Three charges in a plane: a lower bound from the local energy, built term by term

Particles 1, 2 and 3 move in the xy plane with masses 1, 0.25 and 1 and charges −1, −2 and 2, and their centre of mass is at rest. The distances of 1 and 2 from 3 are a and b, and from each other u. Throughout, ∇² stands for Σ∇ᵢ²/mᵢ and ∇f·∇g for Σ∇ᵢf·∇ᵢg/mᵢ, summed over the moving particles. E is the ground-state energy. In units with ħ = 1, in which the Coulomb energy of unit charges at unit distance is 1,
  H = −∇²/2 + V, with V = −2/a − 4/b + 2/u.
A large variational calculation gives E ≈ −6.9373 (computed), and the continuum starts at −6.4. The task is to prove a lower bound without a basis set.

The configurations are |a − b| ≤ u ≤ a + b. The cosines of the triangle's angles at 1, 2 and 3 are c₁ = (a² + u² − b²)/(2au), c₂ = (b² + u² − a²)/(2bu) and c = (a² + b² − u²)/(2ab). The lowest state is unique and has no nodes, so it is a function of a, b and u. With Δ = ∇²,
  |∇a|² = 2, |∇b|² = 5, |∇u|² = 5, ∇a·∇b = c, ∇a·∇u = c₁, ∇b·∇u = 4c₂, Δa = 2/a, Δb = 5/b, Δu = 5/u.

The local energy of φ = exp(−S) is
  W = Hφ/φ = V + ΔS/2 − |∇S|²/2.
For any state ψ of this form, integration by parts gives ⟨ψ|H − W|ψ⟩ = ∫|∇ψ − ψ∇φ/φ|²/2 ≥ 0, so E ≥ inf W (Barta's inequality). Here S must be finite inside the region. It may have cusps, but no kink across a surface, which would add a delta function to W. W is concave in the coefficients of S, so optimizing them is a convex problem with one constraint for each configuration, and only a few constraints are active. Adding a multiple of f to S changes W at the rate Δf/2 − ∇S·∇f. It can raise the best bound by at most its coefficient times the sum of these rates, weighted by the active constraints' Lagrange multipliers. Limits are for ε → 0⁺. Where W diverges, the constraint is that its leading coefficient is not negative, and the rates are those of that coefficient. The rates use the printed coefficients. Multipliers and optimized values are only computed. The multipliers add up to 1, apart from those where W diverges, and negligible ones are left out. “Proved” means that W ≥ the bound, with its denominators cleared, was verified rigorously for all configurations by Bernstein subdivision. Proved bounds are rounded down, and the gaps and their percentages come from the bounds and E as printed.

Start with S = αa + βb + γu, for which
  W = (α − 2)/a + (5β − 8)/(2b) + (5γ + 4)/(2u) − α² − 5β²/2 − 5γ²/2 − αβc − αγc₁ − 4βγc₂.
With γ = 0, β = 1.6 and α = 2, E ≥ −13.6 is proved, which leaves a gap of 6.7 to the computed E.
At the optimum, the active constraints are:
  (1) a = 1, b = 1/ε + 1, u = 1/ε (particle 2 far away, in line on the same side of 3): W → −α² − αβ + αγ − 5β²/2 − 4βγ − 5γ²/2 + α − 2, multiplier 0.5
  (2) a = 1/ε + 1, b = 1, u = 1/ε (particle 1 far away, in line on the same side of 3): W → −α² − αβ − αγ − 5β²/2 + 4βγ − 5γ²/2 + 5β/2 − 4, multiplier 0.5
  (3) a = ε, b = 1 + ε, u = 1 (particle 1 at 3, in line on the same side of 3): εW → α − 2, multiplier 5.1
  (4) a = 1 + ε, b = ε, u = 1 (particle 2 at 3, in line on the same side of 3): εW → 5β/2 − 4, multiplier 3.5
Constraint (1) lies on a = ℓ, b = 1/ε + ℓ, u = 1/ε for some ℓ, where
  W → (α − 2)/ℓ − (α + 0.5β − 0.5γ)² − 9(β + γ)²/4.

Each new term comes from a scan of simple ones, with constants sized from the variational wave function. Every candidate in turn is added, with all the coefficients roughly optimized, and one is picked by how much of the gap it closes, with a penalty for a long Δf. The other candidates shown are sampled afterwards, favouring those that gain, but leaving out any that beat it or nearly tie. Pairs of the candidates shown are tried too, though some may be skipped. A pair is kept only if it looks clearly better than those tried that include the term picked and have no tiny coefficient. The search also tries dropping a term that it added earlier, or changing any constant in it. These tries are reported only when they are adopted.

Round 1. About 180 candidates are tried for a term δf, including these:
  f = b²/(a + u), Δf = 20/(a + u) − 2b²/(a(a + u)²) − 5b²/(u(a + u)²) − 4b(c + 4c₂)/(a + u)² + 2b²(7 + 2c₁)/(a + u)³.
  f = (a − b)²/(0.5 + u)², Δf = 4(a − b)/(a(0.5 + u)²) − 10(a − b)/(b(0.5 + u)²) + 2(7 − 2c)/(0.5 + u)² − 10(a − b)²/(u(0.5 + u)³) + 8(4c₂ − c₁)(a − b)/(0.5 + u)³ + 30(a − b)²/(0.5 + u)⁴.
  f = (a − b)²/(1 + u)², Δf = 4(a − b)/(a(1 + u)²) − 10(a − b)/(b(1 + u)²) + 2(7 − 2c)/(1 + u)² − 10(a − b)²/(u(1 + u)³) + 8(4c₂ − c₁)(a − b)/(1 + u)³ + 30(a − b)²/(1 + u)⁴.
One more from the sample is left out, because its weighted sum of rates is unreliable.
With all the coefficients optimized again:
  f | rates at (1), (2), (3), (4) | weighted sum | best δ | bound
  b²/(a + u) | −11, 0, −1, 0 | −11 | −0.38 | −10.9
  (a − b)²/(0.5 + u)² | 0, 0, −0.89, −2.2 | −12 | no gain (meaning under about 1% of what is left to gain)
  (a − b)²/(1 + u)² | 0, 0, −0.5, −1.3 | −7.1 | no gain
Keep b²/(a + u), so that S = αa + βb + γu + δb²/(a + u).
With δ = −0.4, γ = 0.43, β = 1.6 and α = 1.8, E ≥ −11.1 is proved, which leaves a gap of 4.2.
At the optimum, the active constraints are:
  (1) a = 0.9/ε, b = 1.7/ε, u = 1.2/ε (both far away, 42° apart as seen from 3): multiplier 0.54
  (2) a = 1/ε² + 1/ε, b = 1/ε, u = 1/ε² (both far away, in line on the same side of 3): W → −α² − αβ − αγ − 5β²/2 + 4βγ − 5γ²/2, multiplier 0.46
  (3) a = 1 + ε, b = ε, u = 1 (particle 2 at 3, in line on the same side of 3): εW → 5β/2 − 4, multiplier 2.4
  (4) a = 0.2ε, b = ε, u = 1.2ε (both at 3, in line on opposite sides of 3): εW → 5α + 5β/2 + 25γ/12 + 15425δ/4116 − 37/3, multiplier 1

Round 2. About 180 candidates are tried for a term ηf, including these:
  f = (u − a)²/(1 + b)², Δf = −4(u − a)/(a(1 + b)²) + 10(u − a)/(u(1 + b)²) + 2(7 − 2c₁)/(1 + b)² − 10(u − a)²/(b(1 + b)³) + 8(c − 4c₂)(u − a)/(1 + b)³ + 30(u − a)²/(1 + b)⁴.
  f = a²/(3 + a), Δf = 8/(3 + a) − 10a/(3 + a)² + 4a²/(3 + a)³.
  f = ln(0.1 + a + b − u), Δf = 2/(a(0.1 + a + b − u)) + 5/(b(0.1 + a + b − u)) − 5/(u(0.1 + a + b − u)) − 2(6 + c − c₁ − 4c₂)/(0.1 + a + b − u)².
  f = (u − a)²/(0.3 + b)², Δf = −4(u − a)/(a(0.3 + b)²) + 10(u − a)/(u(0.3 + b)²) + 2(7 − 2c₁)/(0.3 + b)² − 10(u − a)²/(b(0.3 + b)³) + 8(c − 4c₂)(u − a)/(0.3 + b)³ + 30(u − a)²/(0.3 + b)⁴.
One more from the sample is left out, because its weighted sum of rates is unreliable.
With all the coefficients optimized again:
  f | rates at (1), (2), (3), (4) | weighted sum | best η | bound
  (u − a)²/(1 + b)² | 0, 0, 0, 0 | 0 | no gain
  a²/(3 + a) | −4.6, −5.6, 0, 0 | −5.1 | −1.1 | −9.4
  ln(0.1 + a + b − u) | 0, 0, 25, 54 | 110 | 0.017 | −10.6
  (u − a)²/(0.3 + b)² | 0, 0, 0, 0 | 0 | no gain
Keep a²/(3 + a), so that S = αa + βb + γu + δb²/(a + u) + ηa²/(3 + a).
With η = −1, δ = −0.47, γ = 0.24, β = 1.66 and α = 1.94, E ≥ −9.5 is proved, which leaves a gap of 2.6.
At the optimum, the active constraints are:
  (1) a = 0.37, b = 1/ε + 0.37, u = 1/ε (particle 2 far away, in line on the same side of 3): multiplier 0.48
  (2) a = 0.61, b = 0.16, u = 0.53 (53° apart as seen from 3): multiplier 0.37
  (3) a = 0.32, b = 2.97, u = 2.99 (91° apart as seen from 3): multiplier 0.09
  (4) a = 0.03, b = 0.07, u = 0.1 (in line on opposite sides of 3): multiplier 0.06

Round 3. About 180 candidates are tried for a term ζf, including these:
  f = b²/(0.5 + a + u), Δf = 20/(0.5 + a + u) − 2b²/(a(0.5 + a + u)²) − 5b²/(u(0.5 + a + u)²) − 4b(c + 4c₂)/(0.5 + a + u)² + 2b²(7 + 2c₁)/(0.5 + a + u)³.
  f = a²/(2 + b + u)², Δf = 8/(2 + b + u)² − 10a²/(b(2 + b + u)³) − 10a²/(u(2 + b + u)³) − 8a(c + c₁)/(2 + b + u)³ + 12a²(5 + 4c₂)/(2 + b + u)⁴.
  f = b²/(2 + b), Δf = 20/(2 + b) − 25b/(2 + b)² + 10b²/(2 + b)³.
  f = b²/(5 + a + u), Δf = 20/(5 + a + u) − 2b²/(a(5 + a + u)²) − 5b²/(u(5 + a + u)²) − 4b(c + 4c₂)/(5 + a + u)² + 2b²(7 + 2c₁)/(5 + a + u)³.
With all the coefficients optimized again:
  f | rates at (1), (2), (3), (4) | weighted sum | best ζ | bound
  b²/(0.5 + a + u) | −11, 4.6, −3.8, 13 | −3.1 | −0.36 | −8.95
  a²/(2 + b + u)² | 0, −0.69, 0.025, 0.80 | −0.21 | −1.3 | −9.29
  b²/(2 + b) | −8.6, 3.0, −4.6, 4.3 | −3.2 | −0.23 | −9.09
  b²/(5 + a + u) | −11, 1.2, −2.8, 1.8 | −5.0 | −0.29 | −9.05
Keep b²/(0.5 + a + u), so that S = αa + βb + γu + δb²/(a + u) + ηa²/(3 + a) + ζb²/(0.5 + a + u).
With ζ = −0.4, η = −1.2, δ = −0.1, γ = 0.2, β = 1.65 and α = 1.9, E ≥ −9 is proved, which leaves a gap of 2.1.
At the optimum, the active constraints are:
  (1) a = 0.2, b = 1.03, u = 1.07 (96° apart as seen from 3): multiplier 0.63
  (2) a = 0.94, b = 0.16, u = 0.78 (in line on the same side of 3): multiplier 0.37
  (3) a = ε², b = ε + ε², u = ε (both at 3, in line on the same side of 3): ε²W → α − δ − 2, multiplier 0.59

Round 4. The term b²/(a + u) now adds little, as the others alone can reach −9.03.
Drop it, so that S = αa + βb + γu + ηa²/(3 + a) + ζb²/(0.5 + a + u).
With ζ = −0.54, η = −1.7, γ = 0.15, β = 1.67 and α = 2, E ≥ −9.1 is proved, which leaves a gap of 2.2.
At the optimum, the active constraints are:
  (1) a = 0.24, b = 1.15, u = 1.13 (79° apart as seen from 3): multiplier 0.54
  (2) a = 0.81, b = 0.15, u = 0.66 (in line on the same side of 3): multiplier 0.35
  (3) a = 0.34, b = 1/ε, u = 1/ε + 0.34 (particle 2 far away, in line on opposite sides of 3): multiplier 0.11
  (4) a = ε², b = ε + ε², u = ε (both at 3, in line on the same side of 3): ε²W → α − 2, multiplier 1.3
Constraint (3) lies on a = ℓ, b = 1/ε, u = 1/ε + ℓ for some ℓ, where
  W → (α − ζ − 2)/ℓ − 9(β + γ + ζ)²/4 + 4η/(3 + ℓ) − 5ηℓ/(3 + ℓ)² + 2ηℓ²/(3 + ℓ)³ − (α − 0.5β + 0.5γ − 2.5ζ + 2ηℓ/(3 + ℓ) − ηℓ²/(3 + ℓ)²)².

Round 5. About 180 candidates are tried for a term δf, including these:
  f = (u − a)³/(2 + b)², Δf = −6(u − a)²/(a(2 + b)²) + 15(u − a)²/(u(2 + b)²) + 6(7 − 2c₁)(u − a)/(2 + b)² − 10(u − a)³/(b(2 + b)³) + 12(c − 4c₂)(u − a)²/(2 + b)³ + 30(u − a)³/(2 + b)⁴.
  f = ln(2 + (b − u)²), Δf = 10(b − u)/(b(2 + (b − u)²)) − 10(b − u)/(u(2 + (b − u)²)) + 4(5 − 4c₂)/(2 + (b − u)²) + 8(4c₂ − 5)(b − u)²/(2 + (b − u)²)².
  f = ab/(1 + a + b + u), Δf = 5a/(b(1 + a + b + u)) + 2b/(a(1 + a + b + u)) + 2c/(1 + a + b + u) − a(15 + 2c + 8c₂)/(1 + a + b + u)² − 5ab/(u(1 + a + b + u)²) − 2b(3 + c + c₁)/(1 + a + b + u)² + 4ab(6 + c + c₁ + 4c₂)/(1 + a + b + u)³.
  f = bu/(a + b + u), Δf = −(4a⁴ − 8a²b² + 8a²bu − 8a²u² − 5ab³ − 5au³ − b⁴ + 2b³u + 2bu³ − u⁴)/(abu(a + b + u)²).
With all the coefficients optimized again:
  f | rates at (1), (2), (3), (4) | weighted sum | best δ | bound
  (u − a)³/(2 + b)² | 0.76, −0.25, −12, 0 | −1.0 | no gain
  ln(2 + (b − u)²) | 1.1, 6.1, −0.61, 0 | 2.7 | 0.22 | −8.68
  ab/(1 + a + b + u) | −0.32, 2.2, −0.79, 0 | 0.51 | 0.26 | −8.93
  bu/(a + b + u) | −2.1, 0.61, −2.5, −0.25 | −1.5 | −0.78 | −8.44
Keep bu/(a + b + u), so that S = αa + βb + γu + ηa²/(3 + a) + ζb²/(0.5 + a + u) + δbu/(a + b + u).
With δ = −0.8, ζ = −0.7, η = −1.1, γ = 0.13, β = 2 and α = 1.8, E ≥ −8.47 is proved, which leaves a gap of 1.5.
At the optimum, the active constraints are:
  (1) a = 0.26, b = 0.69, u = 0.65 (70° apart as seen from 3): multiplier 0.64
  (2) a = 0.94, b = 0.43, u = 0.81 (59° apart as seen from 3): multiplier 0.36
  (3) a = ε², b = ε + ε², u = ε (both at 3, in line on the same side of 3): ε²W → α − δ/4 − 2, multiplier 1.2
  (4) a = 1 + ε, b = ε, u = 1 (particle 2 at 3, in line on the same side of 3): εW → 5β/2 + 5δ/4 − 4, multiplier 1.2

Round 6. About 180 candidates are tried for a term κf, including these:
  f = a²/(0.3 + a), Δf = 8/(0.3 + a) − 10a/(0.3 + a)² + 4a²/(0.3 + a)³.
  f = (u − a)/(5 + a + u), Δf = −2/(a(5 + a + u)) + 5/(u(5 + a + u)) − 2(u − a)/(a(5 + a + u)²) − 5(u − a)/(u(5 + a + u)²) − 6/(5 + a + u)² + 2(7 + 2c₁)(u − a)/(5 + a + u)³.
  f = ln(0.5 + u), Δf = 5/(u(0.5 + u)) − 5/(0.5 + u)².
  f = (u − a)/(0.5 + a + u), Δf = −2/(a(0.5 + a + u)) + 5/(u(0.5 + a + u)) − 2(u − a)/(a(0.5 + a + u)²) − 5(u − a)/(u(0.5 + a + u)²) − 6/(0.5 + a + u)² + 2(7 + 2c₁)(u − a)/(0.5 + a + u)³.
  f = (b − u)²/(0.3 + a), Δf = 10(b − u)/(b(0.3 + a)) − 10(b − u)/(u(0.3 + a)) + 4(5 − 4c₂)/(0.3 + a) − 2(b − u)²/(a(0.3 + a)²) + 4(b − u)(c₁ − c)/(0.3 + a)² + 4(b − u)²/(0.3 + a)³.
  f = (u − a)²/(2 + b)², Δf = −4(u − a)/(a(2 + b)²) + 10(u − a)/(u(2 + b)²) + 2(7 − 2c₁)/(2 + b)² − 10(u − a)²/(b(2 + b)³) + 8(c − 4c₂)(u − a)/(2 + b)³ + 30(u − a)²/(2 + b)⁴.
With all the coefficients optimized again:
  f | rates at (1), (2), (3), (4) | weighted sum | best κ | bound
  a²/(0.3 + a) | 0.73, −2.3, 0, 0 | −0.36 | no gain
  (u − a)/(5 + a + u) | −0.14, 0.59, −0.2, 0 | −0.12 | −0.91 | −8.36
  ln(0.5 + u) | −2.7, −0.0028, 0, 0 | −1.7 | −0.14 | −8.29
  (u − a)/(0.5 + a + u) | −0.60, 1.3, −2, 0 | −2.3 | −0.33 | −8.00
  (b − u)²/(0.3 + a) | 4.3, 11, 0, −3.8 | 2.2 | 0.046 | −8.41
  (u − a)²/(2 + b)² | 0.73, 0.67, 0, 0 | 0.71 | 0.24 | −8.37
Keep (u − a)/(0.5 + a + u), so that S = αa + βb + γu + ηa²/(3 + a) + ζb²/(0.5 + a + u) + δbu/(a + b + u) + κ(u − a)/(0.5 + a + u).
With κ = −0.33, δ = −0.77, ζ = −0.7, η = −0.3, γ = 0.25, β = 1.985 and α = 1.25, E ≥ −8.03 is proved, which leaves a gap of 1.1.

So far, S = 1.25a + 1.985b + 0.25u − 0.3a²/(3 + a) − 0.7b²/(0.5 + a + u) − 0.77bu/(a + b + u) − 0.33(u − a)/(0.5 + a + u)
gives E ≥ −8.03. The gap is 16% of the first one, and 200% of the binding energy. Optimized, all the terms give −8.00, and leaving out one that was added earlier would give:
  without a²/(3 + a): −8.28
  without b²/(0.5 + a + u): −12.9
  without bu/(a + b + u): −8.90

The search went further. Those steps are left out, as each gained little or was not proved, but they did lead to a better bound. The best one proved is E ≥ −7.78, which leaves a gap of 0.84, and comes from
  S = 1.3a + 1.782b + 0.115u − 0.6a²/(3 + a) − 0.56b²/(0.5 + a + u) − 0.66bu/(a + b + u) − 0.25(u − a)/(0.5 + a + u) + 0.3 ln(5 + u²) + 0.34ab/(a + b + u).